Sturmian bounds for H₆⁵⁺ as a piece of the simple cubic lattice

Nuclei 1–6, each of charge 1, are fixed at (0,0,0), (0,1,1), (1,0,0), (1,0,1), (1,1,1) and (2,1,1). An electron in ℝ³, at distances r₁, …, r₆ from them, has H = −½Δ − 1/r₁ − … − 1/r₆ in atomic units. We enclose its ground energy E.

Bounds are rounded outwards (lower ones down, upper ones up), and the ratios Mv/v up for E's lower bound and down for its upper one. Gaps and percentages of −E come from the printed bounds.

The point group is C₁, and no two sites are equivalent. The table gives the distances Rᵢⱼ, the potential of the other charges Zⱼ, and ⟨H⟩ (rounded up) in each nucleus's own 1s orbital. Distances, overlaps and matrices are shown rounded, but used unrounded.
site | to 1 | to 2 | to 3 | to 4 | to 5 | to 6 | Σ Zⱼ/Rᵢⱼ | 1s energy
1 | 0 | 1.41 | 1 | 1.41 | 1.73 | 2.45 | 3.40 | −3.36
2 | 1.41 | 0 | 1.73 | 1.41 | 1 | 2 | 3.49 | −3.44
3 | 1 | 1.73 | 0 | 1 | 1.41 | 1.73 | 3.86 | −3.62
4 | 1.41 | 1.41 | 1 | 0 | 1 | 1.41 | 4.12 | −3.77
5 | 1.73 | 1 | 1.41 | 1 | 0 | 1 | 4.28 | −3.82
6 | 2.45 | 2 | 1.73 | 1.41 | 1 | 0 | 3.19 | −3.23
Site 5 gives E ≤ −3.82, and merging all 6 units of charge gives E ≥ −18.

In the inner product of −½Δ + k²/2, k/rᵢ = Σₙ Pᵢₙ/n, where Pᵢₙ projects on the n² Sturmians of shell n about site i (hydrogen orbitals, all with exponent k). So H ≥ −k²/2 exactly when K = Σ ZᵢPᵢₙ/n is at most k (Birman–Schwinger). Past shell N, replacing 1/n by 1/(N+1) raises K and gives a lower bound on E, while replacing it by 0 gives an upper bound. As Σₙ Pᵢₙ = 1, either leaves a finite matrix.

For N = 1, K ≤ 3 + ½Σ ZᵢPᵢ₁, and that sum's nonzero eigenvalues are those of Mᵢⱼ = S(Rᵢⱼ)Zⱼ, with the overlap S(R) = (1+kR)e^(−kR). For a positive v, the top one lies between the least and greatest (Mv)ᵢ/vᵢ (Collatz–Wielandt). At k = 3.7, S(1) = 0.116, S(1.41) = 0.033, S(1.73) = 0.012, S(2) = 0.0051 and S(2.45) = 0.0012. Here are M and a v:
M | 1 | 2 | 3 | 4 | 5 | 6 | v | Mv/v
1 | 1 | 0.033 | 0.116 | 0.033 | 0.012 | 0.001 | 1 | 1.197
2 | 0.033 | 1 | 0.012 | 0.033 | 0.116 | 0.005 | 1 | 1.201
3 | 0.116 | 0.012 | 1 | 0.116 | 0.033 | 0.012 | 1 | 1.291
4 | 0.033 | 0.033 | 0.116 | 1 | 0.116 | 0.033 | 1 | 1.333
5 | 0.012 | 0.116 | 0.033 | 0.116 | 1 | 0.116 | 1 | 1.395
6 | 0.001 | 0.005 | 0.012 | 0.033 | 0.116 | 1 | 1 | 1.168
So K ≤ 3 + 1.395/2 ≤ 3.7, and E ≥ −6.845.
For the upper bound, K ≥ Σ ZᵢPᵢ₁. At k = 2.1, S(1) = 0.380, S(1.41) = 0.204, S(1.73) = 0.122, S(2) = 0.078 and S(2.45) = 0.036. Here are M and a v:
M | 1 | 2 | 3 | 4 | 5 | 6 | v | Mv/v
1 | 1 | 0.204 | 0.380 | 0.204 | 0.122 | 0.036 | 6 | 2.110
2 | 0.204 | 1 | 0.122 | 0.204 | 0.380 | 0.078 | 6 | 2.188
3 | 0.380 | 0.122 | 1 | 0.380 | 0.204 | 0.122 | 7 | 2.183
4 | 0.204 | 0.204 | 0.380 | 1 | 0.380 | 0.204 | 8 | 2.144
5 | 0.122 | 0.380 | 0.204 | 0.380 | 1 | 0.380 | 8 | 2.171
6 | 0.036 | 0.078 | 0.122 | 0.204 | 0.380 | 1 | 5 | 2.240
So K reaches 2.110 ≥ 2.1, and E ≤ −2.205.

More shells, with k tuned, give these bounds in interval arithmetic.
N | functions | tail 6/(N+1) | lower | upper | gap/(−E) | time
1 | 6 | 3 | −6.66 | −2.27 | 92% | 40 ms
2 | 30 | 2 | −5.05 | −3.65 | 29% | 40 ms
3 | 84 | 3/2 | −4.84 | −4.47 | 7.7% | 50 ms
4 | 180 | 6/5 | −4.806 | −4.720 | 1.8% | 80 ms
6 | 546 | 6/7 | −4.791 | −4.770 | 0.44% | 0.4 s
8 | 1224 | 2/3 | −4.7865 | −4.7773 | 0.19% | 2.7 s
9 | 1710 | 3/5 | −4.7856 | −4.7788 | 0.14% | 4.0 s
From N = 6 to 9 the gap falls like N^−2.8. The upper bound passes site 5's −3.82 by N = 3. An uncertified Ritz calculation in 294 Gaussians gives −4.7830.

A cut only misprices the weight beyond it. Here, uncertified, are the N = 9 trial state's weights ⟨Pᵢₙ⟩ in percent, the Gaussians' ⟨1/rᵢ⟩ = −∂E/∂Zᵢ, and the same derivative of the N = 2 lower bound.
site | n=1 | 2 | 3 | 4 | 5 | n>5 | ⟨1/rᵢ⟩ | at N=2
1 | 10.2 | 28.5 | 36.8 | 18.0 | 3.6 | 2.9 | 0.836 | 1.01
2 | 13.7 | 34.1 | 36.7 | 12.2 | 1.4 | 1.9 | 0.919 | 1.06
3 | 22.0 | 39.3 | 29.1 | 7.0 | 1.1 | 1.5 | 1.06 | 1.22
4 | 34.8 | 45.2 | 17.3 | 1.1 | 0.8 | 0.8 | 1.26 | 1.40
5 | 35.9 | 41.4 | 18.1 | 2.8 | 0.8 | 1.0 | 1.26 | 1.43
6 | 7.6 | 25.2 | 38.4 | 21.8 | 4.4 | 2.6 | 0.784 | 0.966
So ⟨−½Δ⟩ ≈ −4.783 + 0.836 + 0.919 + 1.06 + 1.26 + 1.26 + 0.784 ≈ 1.3. Cutting only some sites from 6 shells to 2 drops the lower bound from −4.791 to −4.857 for {6} (1.4% of −E), −4.849 for {1} (1.2%), −4.827 for {2} (0.75%), −4.815 for {3} (0.50%), −4.804 for {5} (0.27%) and −4.800 for {4} (0.19%).

Taking one nucleus away, with the others fixed, releases its repulsion less the rise in E:
removed | N | new E | repulsion lost | net energy released
1 | 10 | [−4.0376, −4.0333] | [3.3998, 3.3999] | [2.647, 2.659]
2 | 10 | [−3.9626, −3.9580] | [3.4915, 3.4916] | [2.663, 2.676]
3 | 8 | [−3.8709, −3.8626] | [3.8618, 3.8619] | [2.938, 2.954]
4 | 10 | [−3.6907, −3.6859] | [4.1213, 4.1214] | [3.021, 3.034]
5 | 8 | [−3.7267, −3.7181] | [4.2844, 4.2845] | [3.216, 3.233]
6 | 10 | [−4.0749, −4.0707] | [3.1927, 3.1928] | [2.477, 2.489]
Losing nucleus 5 provably releases most among these.